Sums of squares for a spin-½ chain with XIX, XX, XZ and ZZ terms

Each site n ∈ ℤ has a spin ½, with Pauli matrices Xₙ, Yₙ, Zₙ, and

H = Σₙ [XₙXₙ₊₂ − 0.5 XₙXₙ₊₁ − 0.75 XₙZₙ₊₁ + ZₙZₙ₊₁].

Bound the ground-state energy per site, e, by writing H as a constant plus squares.

Bounds are rounded outwards (lower ones down, upper ones up), but values after ≈ are rounded to the nearest. Gaps come from the printed numbers.

Term by term, e ≥ −3.25. Anticommuting terms do better: (X₁X₃ + Z₁Z₂ − 0.75X₂Z₃)² = 2.5625, which leaves −0.5X₁X₂, so e ≥ −√2.5625 − 0.5 ≥ −2.101.

A square A†A has a nonnegative mean, and a Pauli string's lies in [−1, 1]. Write ≃ for equality once summed over translates.
A = 11 + 7Z₁Z₂ − 2X₂X₃ − 5X₂Z₃ + 7X₁X₃ has A†A = 248 − 28X₁X₂ + 154Z₁Z₂ − 44X₂X₃ − 110X₂Z₃ + 154X₁X₃ ≃ 248 − 72X₁X₂ − 110X₁Z₂ + 154Z₁Z₂ + 154X₁X₃.
The summand of H is then ≃ (1/154) A†A − 124/77 − (5/154) X₁X₂ − (1/28) X₁Z₂, so e ≥ −124/77 − 5/154 − 1/28 = −47/28 ≈ −1.6786.

A better choice:
B = 4 − X₁X₂ − Z₁X₂ − Z₂X₃ + 3Z₂Z₃ + 3X₁X₃ has B†B = 37 − 8X₁X₂ − 6X₁Z₂ − 8Z₁X₂ − 6X₂X₃ − 8Z₂X₃ + 24Z₂Z₃ + 24X₁X₃ ≃ 37 − 14X₁X₂ − 6X₁Z₂ − 16Z₁X₂ + 24Z₁Z₂ + 24X₁X₃.
C = 10 − 2X₁X₂ − 2X₁Z₂ + 3Z₁X₂ + 3Z₁Z₂ − 4X₂Z₃ + 4Z₂Z₃ + 7X₁X₃ has C†C = 207 − 40X₁X₂ − 40X₁Z₂ + 60Z₁X₂ + 60Z₁Z₂ − 28X₂X₃ − 80X₂Z₃ − 28Z₂X₃ + 80Z₂Z₃ + 140X₁X₃ ≃ 207 − 68X₁X₂ − 120X₁Z₂ + 32Z₁X₂ + 140Z₁Z₂ + 140X₁X₃.
The summand of H is then ≃ (1/94) B†B + (1/188) C†C − 281/188 + (1/94) X₁X₂ − (9/188) X₁Z₂, so e ≥ −281/188 − 1/94 − 9/188 = −73/47 ≈ −1.5532.

A better choice:
D = 12 − 2X₂Z₃ + 5Z₂Z₃ − 2X₃Z₄ + 4Z₃Z₄ − 4Y₁Y₃ + 7X₃X₅ has D†D = 258 − 48X₂Z₃ + 120Z₂Z₃ − 48X₃Z₄ + 96Z₃Z₄ − 28Z₄X₅ − 96Y₁Y₃ − 16X₂Z₄ + 40Z₂Z₄ + 168X₃X₅ ≃ 258 − 96X₁Z₂ − 28Z₁X₂ + 216Z₁Z₂ + 168X₁X₃ − 16X₁Z₃ − 96Y₁Y₃ + 40Z₁Z₃.
E = 12 − 5X₁Z₂ + 8Z₁Z₂ − X₂Z₃ − 3Z₂X₃ + 9Z₂Z₃ + 7X₁X₃ − 3X₁Z₃ − 6Y₁Y₃ + 9Z₁Z₃ has E†E = 499 + 6X₁X₂ − 216X₁Z₂ − 18Z₁X₂ + 354Z₁Z₂ − 24X₂Z₃ + 6Y₂Y₃ − 142Z₂X₃ + 390Z₂Z₃ + 306X₁X₃ − 162X₁Z₃ − 270Y₁Y₃ − 12Z₁X₃ + 444Z₁Z₃ ≃ 499 + 6X₁X₂ − 240X₁Z₂ + 6Y₁Y₂ − 160Z₁X₂ + 744Z₁Z₂ + 306X₁X₃ − 162X₁Z₃ − 270Y₁Y₃ − 12Z₁X₃ + 444Z₁Z₃.
F = 12 − 7X₁X₂ − 2X₁Z₂ + 6Z₁X₂ − 5X₂X₃ − 7X₂Z₃ − 2Z₂X₃ − Z₂Z₃ + 10X₁X₃ + 4X₁Z₃ + 9Y₁Y₃ − 11Z₁Z₃ has F†F = 630 − 324X₁X₂ − 96X₁Z₂ − 24Y₁Y₂ + 298Z₁X₂ + 22Z₁Z₂ − 260X₂X₃ − 356X₂Z₃ + 18Y₂Y₃ − 88Z₂X₃ − 40Z₂Z₃ + 516X₁X₃ + 198X₁Z₃ + 436Y₁Y₃ + 12Z₁X₃ − 528Z₁Z₃ ≃ 630 − 584X₁X₂ − 452X₁Z₂ − 6Y₁Y₂ + 210Z₁X₂ − 18Z₁Z₂ + 516X₁X₃ + 198X₁Z₃ + 436Y₁Y₃ + 12Z₁X₃ − 528Z₁Z₃.
The summand of H is then ≃ 0.0014 D†D + 0.00091 E†E + 0.00088 F†F − 1.36969 + 0.00846 X₁X₂ + 0.00056 X₁Z₂ − 0.00018 Y₁Y₂ + 0.0364 Z₁Z₂ + 0.03226 X₁X₃ − 0.00442 X₁Z₃ − 0.00358 Y₁Y₃ + 0.00036 Z₁X₃ + 0.0046 Z₁Z₃, so e ≥ −1.46051, after subtracting the sizes of the leftover strings.

Matrix-product states of bond dimension χ give e ≤ −1.250 (χ = 2), −1.256 (χ = 4) and −1.257 (χ = 8 to 32). From its unrounded means, the best has ⟨D†D⟩ = 45, ⟨E†E⟩ = 53 and ⟨F†F⟩ = 40. With their weights these contribute 0.063 + 0.048 + 0.035 = 0.146 to its excess of about 0.204 over −1.46051, and the leftover strings the rest. The best product state found has −1.125, which puts the correlation energy at about 0.132. Gaps to −1.257 below are fractions of that.

A semidefinite program finds the best squares built from all strings, of limited length, in a window of sites, with leftover terms of H bounded by their size:

most factors | most sites spanned | window | strings | e ≥ | gap | time
1 | 1 | 4 | 13 | −2.198 | 713% | 0.02 s
1 | 1 | 12 | 37 | −2.198 | 713% | 0.03 s
2 | 2 | 4 | 40 | −1.466 | 158% | 0.03 s
2 | 2 | 10 | 112 | −1.408 | 114% | 0.1 s
2 | 3 | 6 | 100 | −1.362 | 80% | 0.1 s
3 | 3 | 4 | 112 | −1.462 | 155% | 0.08 s
3 | 3 | 6 | 208 | −1.306 | 37% | 0.7 s
2 | 3 | 10 | 184 | −1.346 | 67% | 0.8 s
3 | 3 | 8 | 304 | −1.296 | 30% | 3 s
3 | 4 | 6 | 397 | −1.298 | 31% | 3 s

So −1.296 ≤ e ≤ −1.257. The lower bound comes from the row (3, 3, 8), by a separate certificate that is not printed.

uncertified mean | best row's optimum | trial state
XₙXₙ₊₂ | −0.588 | −0.717
XₙXₙ₊₁ | 0.067 | 0.039
XₙZₙ₊₁ | 0.191 | 0.252
ZₙZₙ₊₁ | −0.530 | −0.332
YₙYₙ₊₁ | 0.117 | 0.055
ZₙXₙ₊₁ | −0.042 | −0.165
XₙZₙ₊₂ | −0.119 | −0.081
YₙYₙ₊₂ | 0.199 | 0.081
ZₙXₙ₊₂ | −0.106 | −0.068